One biased qubit and two modes with transverse and longitudinal coupling

With Pauli matrices X, Y, Z and untruncated oscillators a and b, in units of a's quantum,
H = 0.1X + 1.5Z + a†a + 1.5b†b + 0.5X(a + a†) + 0.4Z(b + b†).
Bound the ground energy E from below, by sums of squares and by constraints on the ground state's moments.

Bounds are rounded outwards (lower ones down, upper ones up). Gaps and percentages come from the printed numbers, unless stated otherwise.

H is real. A Ritz state with up to 6 quanta gives E ≤ −1.67124718, which is S ≈ 0.168 below the uncoupled level at −1.503. Dropping the squares A†A with A = 0.5X + a and 1.5A†A with A = (4/15)Z + b leaves −107/300 + 0.1X + 1.5Z, so E ≥ −1.8600, a gap of 1.1 S.

Any other squares A†A may be dropped too, if what remains acts on the qubit alone. Letting A combine a, a†, b, b† and qubit operators of the same symmetry gives −1.6780, closing 96% of that gap. Further terms in A, the best pair first, with the runners-up in brackets:
iYa and iYa†: −1.6748, 98% closed (in their place, the pair with iYb would reach about −1.6748 and that with Xa −1.6752).
Zb and Zb†: −1.6728, 99% closed (in their place, the pair with Xa would reach about −1.6730 and that with Za −1.6734).
Xa and Xa†: −1.671326, 99.96% closed (in their place, the pair with Za would reach about −1.672554 and that with Xb −1.672724).

Pruned and rounded, such a certificate is H = R + Σ Qᵢⱼvᵢ†vⱼ, with Q positive semidefinite and given by its lower triangle:
v = (X, iY, Z, a, a†, b),
Q = [0.795; −0.75, 0.724; −0.048, 0.05, 0.111; 0.317, −0.183, 0.014, 0.951; 0.183, −0.183, −0.014, 0, 0.049; 0, 0, 0.4, 0, 0, 1.5].
Expanding reproduces H's terms with oscillators, here up to adjoints:
Xa: 0.317 + 0.183 = 0.5
Zb: 0.4
a†a: 0.951 + 0.049 = 1
b†b: 1.5
iYa: 0.183 − 0.183 = 0
Za: 0.014 − 0.014 = 0
What remains is R = −1.679, so E ≥ −1.679. This short version closes 96% of the first gap.

Allowing every A that is linear in the oscillators is the same as minimizing ⟨H⟩ over moments of degree 2 with all ⟨A†A⟩ ≥ 0, and gives −1.671315. An eigenstate also has ⟨[H, O]⟩ = 0, which that optimum violates. For example, with shares from unrounded bounds:
[H, Xa] = −0.5 − Xa + 3iYa + 0.8i(Yab + Yb†a) has the mean 6.6e-4. Imposed alone, it closes under 1% of what is left.
[H, iYa] = −0.5Z + 3Xa − iYa − 0.2Za − Za² − Za†a + 0.8(Xab + Xb†a) has the mean 7.3e-4. Imposed alone, it closes under 1% of what is left.
[H, Zb] = −0.4 − 0.2iYb − 1.5Zb − i(Yab + Ya†b) has the mean 2.4e-4. Imposed alone, it closes under 1% of what is left.
A ground state has ⟨O†[H, O]⟩ ≥ 0 as well, since O cannot lower its energy. The cases that limit the fourth moments are
O = a²: ⟨Xa†²a + 2a†²a²⟩ ≤ 0.
O = ab: ⟨0.4Za†b†a + 0.5Xa†b†b + 2.5a†b†ab⟩ ≤ 0.
O = b²: ⟨0.8Zb†²b + 3b†²b²⟩ ≤ 0.

In the table O runs over the products whose commutator fits the degree, and ⟨Oᵢ†[H, Oⱼ]⟩ is a positive matrix.
constraints | moments | lower bound | gap/S | time
degree 2: squares | 32 | −1.671315 | 4.0e-4 | 9 ms
and [H, O] | 32 | −1.671287 | 2.4e-4 | 10 ms
and O†[H, O] | 32 | −1.671287 | 2.4e-4 | 20 ms
degree 4: squares alone | 145 | −1.671315 | 4.0e-4 | 60 ms
and O†[H, O] for O = a², ab, b² | 145 | −1.67124750 | 1.9e-6 | 80 ms
and [H, O] | 145 | −1.67124740 | 1.3e-6 | 0.1 s
and O†[H, O] | 145 | −1.67124720* | 1.2e-7 | 0.1 s
*Proved, but the solver was too inaccurate to tell whether these constraints give more.
Squares of degree 4 alone gain nothing, as their quartic terms cannot cancel. The solver's residuals are bounded with the ground state's ‖aᵏψ‖ ≤ 0.5ᵏ and ‖bᵏψ‖ ≤ (4/15)ᵏ, which follow from taking those powers for O. Maximizing ⟨H⟩ under the last row's constraints gives E ≤ −1.6712471 with no trial state.

With ⟨H⟩ held below the Ritz bound, the sixth row encloses these moments of the equal mixture of ground states:
moment | first row's optimum (uncertified) | proved
⟨X⟩ | −0.076 | [−0.0759, −0.0758]
⟨Z⟩ | −0.967 | [−0.9675, −0.9674]
⟨Xa⟩ | −0.130 | [−0.1296, −0.1295]
⟨Zb⟩ | −0.254 | [−0.2543, −0.2542]
⟨a²⟩ | 0.065 | [0.0647, 0.0648]
⟨a†a⟩ | 0.020 | [0.0201, 0.0202]
⟨b†b⟩ | 0.067 | [0.0669, 0.0670]